Four electrons in a quartic double well, in one dimension

Four electrons (ħ = m = 1) move in the continuum on the whole line, in the potential v(x) = 0.25x⁴ − x² + 0.5x. They have the softened Coulomb repulsion w(r) = 1/√(r² + 0.25). E is the lowest singlet, and E′ the lowest triplet.

Bounds, including those on orbital energies and Onsager's cost, are rounded outwards (lower ones down, upper ones up). Gaps and the percentage recovered come from the printed numbers.

Cutting the line at ±4 with Neumann conditions can only lower E, and v ≥ 46.000 outside. With one, two, three or four electrons out there, their repulsion dropped and the rest bounded as below, the energy is at least 1.221 + 46.000 = 47.221, −0.249 + 2 × 46.000 = 91.751, −0.737 + 3 × 46.000 = 137.263 or 4 × 46.000 = 184.000. So a lower bound for |x| < 4 holds on the whole line, up to 47.221.

Inside the cuts, orbitals 1 to 4 have energies of at least −0.737, 0.311, 1.182, 2.463. Dropping w gives E ≥ −2 × 0.737 + 2 × 0.311 = −0.852.

Onsager: w is positive definite, so the four electrons with countercharges 1, 1, 0.9 and 0.9 at −1.75, −1, 0.5 and 1.5 have energy ≥ 0, self-terms included. In place of their repulsion, v gains w(|x + 1.75|) + w(|x + 1|) + 0.9w(|x − 0.5|) + 0.9w(|x − 1.5|), at a cost of ½(4 + 1² + 1² + 0.9² + 0.9²)w(0) + w(0.75) + 0.81w(1) + 0.9w(1.5) + 0.9w(2.25) + 0.9w(2.5) + 0.9w(3.25) ≤ 11.041. The new levels inside the cuts give E ≥ 2 × 2.968 + 2 × 3.675 − 11.041 = 2.245, recovering 67% of w's effect (about 4.65).

A preliminary trial state gives E ≤ 3.8. Bazley's inequality w ≥ P[P(w + c)⁻¹P]⁻¹P − c holds for any projection P and shift c > 0. If P keeps the orbital products with energy under the cutoff 3.8 + 6c, all others stay at or above 3.8, and a finite matrix gives the bound. Projected singly, the pairs in the orbitals (1,1,2,2), even or odd under exchange, would trade means for harmonic means:
pair | number | ⟨w⟩ | 1/⟨1/(w + 0.15)⟩ − 0.15
(1,1) even | 1 | 1.345 | 1.169
(1,2) odd | 3 | 0.672 − 0.112 ≈ 0.560 | 0.493
(1,2) even | 1 | 0.672 + 0.112 ≈ 0.784 | 0.589
(2,2) even | 1 | 1.111 | 0.842
First order is about −0.852 + 1.345 + 3 × 0.560 + 0.784 + 1.111 ≈ 4.068. The cutoff 4.7 keeps 21 singlets and gives 3.719. The best trial state's main configurations in the first eight orbitals have these uncertified weights.
orbitals | energy | in that matrix's lowest state | in the best trial state
(1,1,2,2) | −2 × 0.737 + 2 × 0.311 = −0.852 | 0.8778 | 0.8758
(1,1,2,3) | −2 × 0.737 + 0.311 + 1.182 = 0.019 | 0.0773 | 0.0750
(1,1,2,4) | −2 × 0.737 + 0.311 + 2.463 = 1.300 | 0.0168 | 0.0171
(1,2,2,3) | −0.737 + 2 × 0.311 + 1.182 = 1.067 | 0.0176 | 0.0156
(1,2,2,4) | −0.737 + 2 × 0.311 + 2.463 = 2.348 | 0.0023 | 0.0026
(1,1,3,3) | −2 × 0.737 + 2 × 1.182 = 0.890 | 0.0020 | 0.0024
(2,2,3,3) | 2 × 0.311 + 2 × 1.182 = 2.986 | 0.0011 | 0.0016
all others | – | 0.0051 | 0.0099

Rayleigh–Ritz with walls at ±4 gives upper bounds, and gaps are relative to w's effect, 4.65.
c | cutoff | Neumann states | lower | upper | gap | time
0.15 | 4.7 | 21 | 3.719 | 3.816 | 2.1% | 60 ms
0.7 | 8 | 51 | 3.773 | 3.802 | 0.62% | 80 ms
1.5 | 12.8 | 143 | 3.7911 | 3.7982 | 0.15% | 0.11 s
3 | 21.8 | 488 | 3.7961 | 3.7973 | 0.026% | 0.36 s
5 | 33.8 | 1438 | 3.79691 | 3.79715 | 0.0052% | 2.5 s
So 3.79691 ≤ E ≤ 3.79715. The trial state has ⟨Σw⟩ ≈ 4.45 and largest natural occupations 1.991, 1.971, 0.029, 0.007.

The same method encloses the other states.
state | bound without w (inside the cuts) | main orbitals and weight | lower | upper | minus E
lowest triplet | 0.019 | (1,1,2,3), 91% | 4.5746 | 4.5760 | [0.77745, 0.77909]
lowest quintet | 3.219 | (1,2,3,4), 97% | 7.025972 | 7.026034 | [3.228822, 3.229124]
The ratio of the quintet's excitation energy to the triplet's lies in [4.1443, 4.1535].

Other repulsions give:
w | E | E′ − E
0.1/√(r² + 0.25) | [−0.36222, −0.36216] | [0.85660, 0.85672]
0.25/√(r² + 0.25) | [0.35752, 0.35774] | [0.83919, 0.83964]
0.5/√(r² + 0.25) | [1.52976, 1.53036] | [0.81636, 0.81758]
1.5/√(r² + 0.25) | [5.9821, 5.9837] | [0.7322, 0.7382]